The vorticity at which a superconducting ring nucleates in a non-uniform field

The linearized Ginzburg–Landau operator H = (−i∇ − A)² + 4r² acts on the continuum ring 1/2 < r < 1, with ∂ψ/∂r = 0 at r = 1/2 and ∂ψ/∂r = 0 at r = 1. The field is B = 4 − 4r², in the hole too, plus a line of 0.5 flux quanta at the centre, so A_φ = 0.5/r + 2r − r³. Which angular factor e^(imφ) has the lowest level E, and what is E?

Bounds, including those on the potential, are rounded outwards (lower ones down, upper ones up). Gaps come from the printed numbers.

The enclosed flux is Φ = 0.5 + 2r² − r⁴ quanta, and sector m has the potential (m − Φ)²/r² + 4r². Since 0.9375 ≤ Φ ≤ 1.5, any m < 0 or m > 2 has a higher potential everywhere than the nearer of those two, and can't be lowest. Put r = 1/2 + ½x and call the radial function f(x). For f > 0 obeying the boundary conditions, a sector's lowest level lies within the range of Hf/f (Barta). When its numerator and denominator are expanded in x^j(1 − x)^(n − j), with n the larger degree, Hf/f is a weighted mean of the ratios of their coefficients. Numerical solutions suggest separating the sectors at 3.2.

The potential alone exceeds 4.5 for m = 0.

m = 1: Hf = [−(256 + 512x + 256x²)f″ − (256 + 256x)f′ + (65 + 232x + 524x² + 312x³ − 26x⁴ − 40x⁵ + 12x⁶ + 8x⁷ + x⁸)f]/(64 + 128x + 64x²), with f′(1) = 0 and f′(0) = 0.
  f = 11 − 3x² + 2x³, f′ = −6x + 6x²,
  Hf/f = (2251 + 4088x + 961x² − 1742x³ − 1394x⁴ − 328x⁵ + 834x⁶ + 156x⁷ − 105x⁸ + 13x¹⁰ + 2x¹¹)/(704 + 1408x + 512x² − 256x³ + 64x⁴ + 128x⁵).
The ratios are 2251/704 ≈ 3.197, 28849/9152 ≈ 3.152, 165646/53312 ≈ 3.107, 562282/183872 ≈ 3.058, 1252656/417728 ≈ 2.999, 1920304/657344 ≈ 2.921, 2063264/732352 ≈ 2.817, 1551072/578752 ≈ 2.680, 798656/318592 ≈ 2.507, 268352/116608 ≈ 2.301, 53120/25600 ≈ 2.075, 4736/2560 ≈ 1.850, all below 3.2.

m = 2: Hf = [−(256 + 512x + 256x²)f″ − (256 + 256x)f′ + (353 − 152x + 460x² + 440x³ + 6x⁴ − 40x⁵ + 12x⁶ + 8x⁷ + x⁸)f]/(64 + 128x + 64x²).
  f = 9 + 2x² − 5x³ + 4x⁴ − x⁵, f′ = 4x − 15x² + 16x³ − 5x⁴,
  Hf/f = (2153 + 3240x + 9710x² − 10141x³ − 1718x⁴ + 3659x⁵ − 88x⁶ + 1262x⁷ − 183x⁸ − 210x⁹ + 50x¹⁰ + 15x¹¹ − 4x¹² − x¹³)/(576 + 1152x + 704x² − 64x³ − 256x⁴ + 128x⁵ + 128x⁶ − 64x⁷).
The ratios are 2153/576 ≈ 3.74, 31229/8640 ≈ 3.61, 216524/59456 ≈ 3.64, 926267/248448 ≈ 3.73, 2683117/703104 ≈ 3.82, 5508713/1422656 ≈ 3.87, 8215344/2117376 ≈ 3.88, 9003504/2347584 ≈ 3.84, 7261456/1940032 ≈ 3.74, 4272272/1181184 ≈ 3.62, 1793920/515520 ≈ 3.48, 514240/152896 ≈ 3.36, 91456/27648 ≈ 3.31, 7744/2304 ≈ 3.36, all above 3.2.

So the ground state has m = 1. Polynomials fitted to flatten Hf/f about the numerical energies, checked exactly, for it and for m = 2, which lies about 0.967 higher:
degree | E ≥ | E ≤ | m = 2 level ≥ | ≤ | E's gap/splitting | seconds
3 | 2.56 | 2.70 | 2.9 | 5.2 | 0.14 | 0.008
4 | 2.633 | 2.663 | 3.32 | 3.95 | 0.031 | 0.009
6 | 2.64677 | 2.64707 | 3.598 | 3.632 | 3.1e-4 | 0.01
8 | 2.646897 | 2.646923 | 3.6133 | 3.6154 | 2.7e-5 | 0.02
11 | 2.64690991 | 2.64691033 | 3.614278 | 3.614300 | 4.3e-7 | 0.04

The candidate sectors' lowest levels are about 5.412 (m = 0), 2.647 (m = 1) and 3.614 (m = 2). The commutator bound H ≥ B + 4r² would claim 4, which is false here: it omits a boundary term.

The lowest sector as B is scaled, with the flux line fixed:
factor | m | lower | upper
0.3 | 1 | 2.6334 | 2.6335
0.55 | 1 | 2.5170 | 2.5171
0.85 | 1 | 2.5551 | 2.5552
1 | 1 | 2.6469 | 2.6470
1.1 | 1 | 2.7349 | 2.7350
So E is lower at factor 0.55 than at 0.3, although the field is stronger.